NO¹⁴⁺ at a bond length of 0.25: a moment bootstrap for the energy, and which identities to add

An electron moves around two fixed nuclei on the z axis: A, of charge 8, at z = −0.125, and B, of charge 7, at z = 0.125. Its distances are a from A and b from B. E is the ground-state energy. In atomic units, without the constant Coulomb energy between A and B,
  H = −∇²/2 + V, with V = −8/a − 7/b.
A large variational calculation gives E ≈ −64.1630 (computed), and the continuum starts at 0. The task is to prove a lower bound without a basis set.

The configurations are |a − b| ≤ 0.25 ≤ a + b. Let c = (a² + b² − 0.0625)/(2ab), the cosine of the angle between the directions to A and B. The lowest state is unique and has no nodes, so it is a function of a and b. With Δ = ∇²,
  |∇a|² = 1, |∇b|² = 1, ∇a·∇b = c, Δa = 2/a, Δb = 2/b.

Let ψ be the lowest state, ⟨X⟩ the mean of X with weight |ψ|², and g = ∇ ln ψ. For any function f, ⟨f(H − E)⟩ = 0, which after integrating by parts reads
  ⟨f|g|²/2 + f(V − E) − Δf/4⟩ = 0.
For any vector field Y, integrating by parts gives
  ⟨Y·g + div Y/2⟩ = 0,
where div(h∇v) = ∇h·∇v + hΔv. Here Y and ∇f must stay bounded near the charges, have no jumps, and grow at most like a power, so that no boundary term is left. The bootstrap keeps a few of these identities, forgets that they come from a wave function, and allows any probability distribution of the configuration and of g that satisfies them. The bound is the lowest energy of any allowed distribution. An identity that this distribution already satisfies can't improve it alone. One that it violates may not either, if other distributions tie with it. To prove a bound, add the identities with multipliers, so that f and Y become sums. Completing the square in g gives
  ⟨f(V − E) − Δf/4 + div Y/2 − |Y|²/(2f)⟩ ≤ 0, provided that f ≥ 0.
So if the function in these brackets is nowhere negative with E₀ in place of E, then (E − E₀)⟨f⟩ ≥ 0, and E ≥ E₀. “Proved” means that this was verified rigorously for all configurations by Bernstein subdivision. Proved bounds are rounded down, and the gaps and their percentages come from the bounds and E as printed. Limits are for ε → 0⁺, and a vanishing probability can still add to a mean that is large there. The distributions are rounded, so they meet even the kept identities only to within about 3% of their terms.

Each round scans a list of 28 simple identities for single additions, taking each f with its matching Y. It also looks for groups, by adding all the identities up to some degree and, if they gain, dropping the least useful in turn. It sets aside additions that gain too little, are numerically doubtful, or would bring more than 6 new identities or 17 in all. Of the rest it keeps the one with the largest estimate of ln(old gap/new gap)/(n + 1), even if another has a better bound. Here n is the number of identities added, and the gap is to the computed E. Any other additions shown are picked afterwards, and only if their bounds are worse and don't nearly tie. The tests on the distributions also come afterwards, and play no part in the choice.

Start with (1), (2) and (3):
  (1) f = 1: ⟨|g|²⟩/2 − 8⟨1/a⟩ − 7⟨1/b⟩ − E = 0.
  (2) Y = ∇a: ⟨∇a·g⟩ + ⟨1/a⟩ = 0.
  (3) Y = ∇b: ⟨∇b·g⟩ + ⟨1/b⟩ = 0.
With f = 1 and Y = 8∇a + 7∇b, E ≥ −113 is proved, which leaves a gap of 49 to the computed E.
The allowed distribution with the lowest energy is about this one (computed), which no wave function has:
  probability 1 at a = 0.2, b = 0.45 (on the axis, on the side of A), with g = −8∇a − 7∇b
  probability 13ε at a = 0.25 + ε, b = ε (at B), with g = −8∇a − 7∇b
  probability 10ε at a = ε, b = 0.25 + ε (at A), with g = −8∇a − 7∇b

Round 1. Some of the candidate identities, tested on this distribution with E = −113:
  (4) f = b: ⟨b|g|²⟩/2 − ⟨1/b⟩/2 − 7 − 8⟨b/a⟩ − E⟨b⟩ = 0.
    Here the left side is 50.6 − 7.6 − 7.0 − 38.0 + 50.9 ≈ 48.9.
  (5) Y = a∇a: ⟨a∇a·g⟩ + 3/2 = 0.
    Here the left side is −3.00 + 1.50 ≈ −1.50.
  (6) Y = a∇b: ⟨a∇b·g⟩ + ⟨a/b⟩ + ⟨c⟩/2 = 0.
    Here the left side is −3.00 + 3.69 + 0.50 ≈ 1.19.
  (7) f = a: ⟨a|g|²⟩/2 − ⟨1/a⟩/2 − 8 − 7⟨a/b⟩ − E⟨a⟩ = 0.
    Here the left side is 22.5 − 7.5 − 8.0 − 25.9 + 22.6 ≈ 3.7.
  (8) f = ab: ⟨ab|g|²⟩/2 − ⟨a/b⟩/2 − ⟨b/a⟩/2 − 7⟨a⟩ − 8⟨b⟩ − ⟨c⟩/2 − E⟨ab⟩ = 0.
    Here the left side is 10.1 − 1.8 − 2.4 − 1.4 − 3.6 − 0.5 + 10.2 ≈ 10.6.
  (9) Y = ab∇a: ⟨ab∇a·g⟩ + 3⟨b⟩/2 + ⟨ac⟩/2 = 0.
    Here the left side is −1.35 + 0.68 + 0.10 ≈ −0.57.
  (10) Y = ab∇b: ⟨ab∇b·g⟩ + 3⟨a⟩/2 + ⟨bc⟩/2 = 0.
    Here the left side is −1.35 + 0.30 + 0.23 ≈ −0.82.
  (11) Y = b∇a: ⟨b∇a·g⟩ + ⟨b/a⟩ + ⟨c⟩/2 = 0.
    Here the left side is −6.75 + 4.75 + 0.50 ≈ −1.50.
  (12) Y = b∇b: ⟨b∇b·g⟩ + 3/2 = 0.
    Here the left side is −6.75 + 1.50 ≈ −5.25.
  (13) f = b²: ⟨b²|g|²⟩/2 − 3/2 − 8⟨b²/a⟩ − 7⟨b⟩ − E⟨b²⟩ = 0.
    Here the left side is 22.8 − 1.5 − 13.1 − 3.2 + 22.9 ≈ 27.9.
  (14) Y = b²∇a: ⟨b²∇a·g⟩ + ⟨b²/a⟩ + ⟨bc⟩ = 0.
    Here the left side is −3.04 + 1.64 + 0.45 ≈ −0.95.
  (15) Y = b²∇b: ⟨b²∇b·g⟩ + 2⟨b⟩ = 0.
    Here the left side is −3.04 + 0.90 ≈ −2.14.
Adding identities to those kept so far would give (computed):
  (4), (5) and (6): E ≥ −67
  (5), (6) and (7): E ≥ −73
  (8), (9) and (10): no gain (meaning under about 1% of what is left to gain)
  (4), (11) and (12): E ≥ −72
  (13), (14) and (15): E ≥ −76
Keep (4), (5) and (6). Leaving one of them out would give, for example (computed):
  (4) and (6) alone: no gain
  (4) and (5) alone: E ≥ −106
With f = 1 + 0.6b and Y = (10.62 − 22.7a)∇a + (0.41 + 27.7a)∇b, E ≥ −67.6 is proved, which leaves a gap of 3.4.
The allowed distribution with the lowest energy is about this one (computed), which no wave function has:
  probability 0.418 at a = 0.1, b = 0.35 (on the axis, on the side of A), with g = −6.9∇a − 2.63∇b
  probability 0.34 at a = 0.343, b = 0.182 (on the side of B), with g = −2.6∇a − 8.94∇b
  probability 0.21 at a = 0.075, b = 0.175 (between A and B, on the side of A), with g = −8.07∇a − 2.3∇b
  probability 0.032 at a = 0.235, b = 0.015 (between A and B, on the side of B), with g = −5.24∇a − 6.86∇b

Round 2. Some of the candidate identities, tested on this distribution with E = −67.6:
  (12) as above.
    Here the left side is −1.85 + 1.50 ≈ −0.35.
  (11) as above.
    Here the left side is −2.16 + 2.14 + 0.21 ≈ 0.19.
  (7) as above.
    Here the left side is 9.1 − 4.1 − 8.0 − 9.5 + 12.3 ≈ −0.2.
Adding identities to those kept so far would give (computed):
  (12): E ≥ −67.2
  (11): E ≥ −66.5
  (11) and (12): E ≥ −66.0
  (7): no gain
Keep (11) and (12). With f = 1 + 1.01b and Y = (5.55 − 12.4a + 20b)∇a + (5.1 + 13a − 9b)∇b, E ≥ −66.05 is proved, which leaves a gap of 1.9.
The allowed distribution with the lowest energy is about this one (computed), which no wave function has:
  probability 0.5 at a = 0.26, b = 0.1 (on the side of B), with g = −3.93∇a − 6.88∇b
  probability 0.5 at a = 0.093, b = 0.267 (on the side of A), with g = −7.67∇a − 3.08∇b
  probability 0.029ε at a = 1/ε + 0.25, b = 1/ε (far away, on the axis, on the side of B), with g = −7.52∇a − 3.96∇b

Round 3. Some of the candidate identities, tested on this distribution with E = −66.05:
  (13) as above.
    Here the left side tends to +∞.
  (14) as above.
    Here the left side tends to −∞.
  (15) as above.
    Here the left side tends to −∞.
  (16) f = a²: ⟨a²|g|²⟩/2 − 3/2 − 7⟨a²/b⟩ − 8⟨a⟩ − E⟨a²⟩ = 0.
    Here the left side tends to +∞.
  (17) Y = a²∇a: ⟨a²∇a·g⟩ + 2⟨a⟩ = 0.
    Here the left side tends to −∞.
  (18) Y = a²∇b: ⟨a²∇b·g⟩ + ⟨a²/b⟩ + ⟨ac⟩ = 0.
    Here the left side tends to −∞.
  (7) as above.
    Here the left side is 9.0 − 3.6 − 8.0 − 10.3 + 13.6 ≈ 0.7.
Adding identities to those kept so far would give (computed):
  (13), (14) and (15): E ≥ −65.12
  (16), (17) and (18): E ≥ −65.27
  (7): E ≥ −65.86
Keep (13), (14) and (15). Leaving one of them out would give, for example (computed):
  (13) and (14) alone: E ≥ −65.39
With f = 1 − 0.92b + 3.4b² and Y = (3.55 − 6.13a + 16b + 8b²)∇a + (5.48 + 5.6a − 16b + 20b²)∇b, E ≥ −65.14 is proved, which leaves a gap of 0.98.
The allowed distribution with the lowest energy is about this one (computed), which no wave function has:
  probability 0.321 at a = 0.075, b = 0.226 (on the side of A), with g = −7.37∇a − 3.42∇b
  probability 0.3 at a = 0.25, b = 0.081 (on the side of B), with g = −3.55∇a − 6.03∇b
  probability 0.23 at a = 0.143, b = 0.32 (on the side of A), with g = −8.17∇a − 3.05∇b
  probability 0.094 at a = 0.54, b = 0.29 (on the axis, on the side of B), with g = −5.45∇a − 5.44∇b
  probability 0.055 at a = 0.16, b = 0.41 (on the axis, on the side of A), with g = −8.77∇a − 2.66∇b

Round 4. Some of the candidate identities, tested on this distribution with E = −65.14:
  (8) as above.
    Here the left side is 2.01 − 0.67 − 0.89 − 1.34 − 1.76 − 0.15 + 2.63 ≈ −0.17.
  (10) as above.
    Here the left side is −0.342 + 0.287 + 0.045 ≈ −0.010.
  (7) as above.
    Here the left side is 8.2 − 3.8 − 8.0 − 9.3 + 12.5 ≈ −0.4.
  (9) as above.
    Here the left side is −0.373 + 0.330 + 0.045 ≈ 0.002.
  (17) as above.
    Here the left side is −0.460 + 0.383 ≈ −0.077.
Adding identities to those kept so far would give (computed):
  (10): E ≥ −65.11
  (7): E ≥ −65.02
  (9): no gain
  (8), (9) and (10): E ≥ −64.66
  (17): E ≥ −65.00
Keep (8), (9) and (10). Leaving one of them out would give, for example (computed):
  (8) and (10) alone: E ≥ −64.68
  (8) and (9) alone: E ≥ −64.77
With f = 1 − 0.45b − 3ab + 3.8b² and Y = (5.06 − 8.88a + 7b − 16ab + 30b²)∇a + (3.951 + 9.8a − 5b − 25ab + 10b²)∇b, E ≥ −64.68 is proved, which leaves a gap of 0.52.
The allowed distribution with the lowest energy is about this one (computed), which no wave function has:
  probability 0.331 at a = 0.242, b = 0.094 (on the side of B), with g = −3.76∇a − 5.82∇b
  probability 0.31 at a = 0.073, b = 0.235 (on the side of A), with g = −7.07∇a − 3.43∇b
  probability 0.23 at a = 0.376, b = 0.276 (on the side of B), with g = −5.01∇a − 5.18∇b
  probability 0.065 at a = 0.16, b = 0.41 (on the axis, on the side of A), with g = −8.35∇a − 2.79∇b
  probability 0.064 at a = 0.19, b = 0.39 (on the side of A), with g = −8.03∇a − 2.99∇b
  probability 0.32ε at a = 0.25 + ε, b = ε (at B), with g = −2.84∇a − 6.4∇b

Round 5. Some of the candidate identities, tested on this distribution with E = −64.68:
  (16) as above.
    Here the left side is 2.27 − 1.50 − 2.53 − 1.69 + 3.72 ≈ 0.27.
  (18) as above.
    Here the left side is −0.457 + 0.361 + 0.093 ≈ −0.003.
  (17) as above.
    Here the left side is −0.428 + 0.424 ≈ −0.004.
  (7) as above.
    Here the left side is 8.0 − 3.5 − 8.0 − 9.8 + 13.7 ≈ 0.4.
Adding identities to those kept so far would give (computed):
  (18): no gain
  (16), (17) and (18): E ≥ −64.38
  (7): E ≥ −64.59
Keep (16), (17) and (18). Leaving one of them out would give, for example (computed):
  (16) and (18) alone: E ≥ −64.44
  (16) and (17) alone: E ≥ −64.47
With f = 1 + 0.119b + 2.2a² − 4.5ab + 2.75b² and Y = (5.278 − 6.46a + 10.9b + 6a² − 25ab + 17b²)∇a + (3.9375 + 10.14a − 5.5b + 16a² − 30ab + 11b²)∇b, E ≥ −64.39 is proved, which leaves a gap of 0.23.

With 17 identities, the gap is 0.46% of the first one, and 0.35% of the binding energy.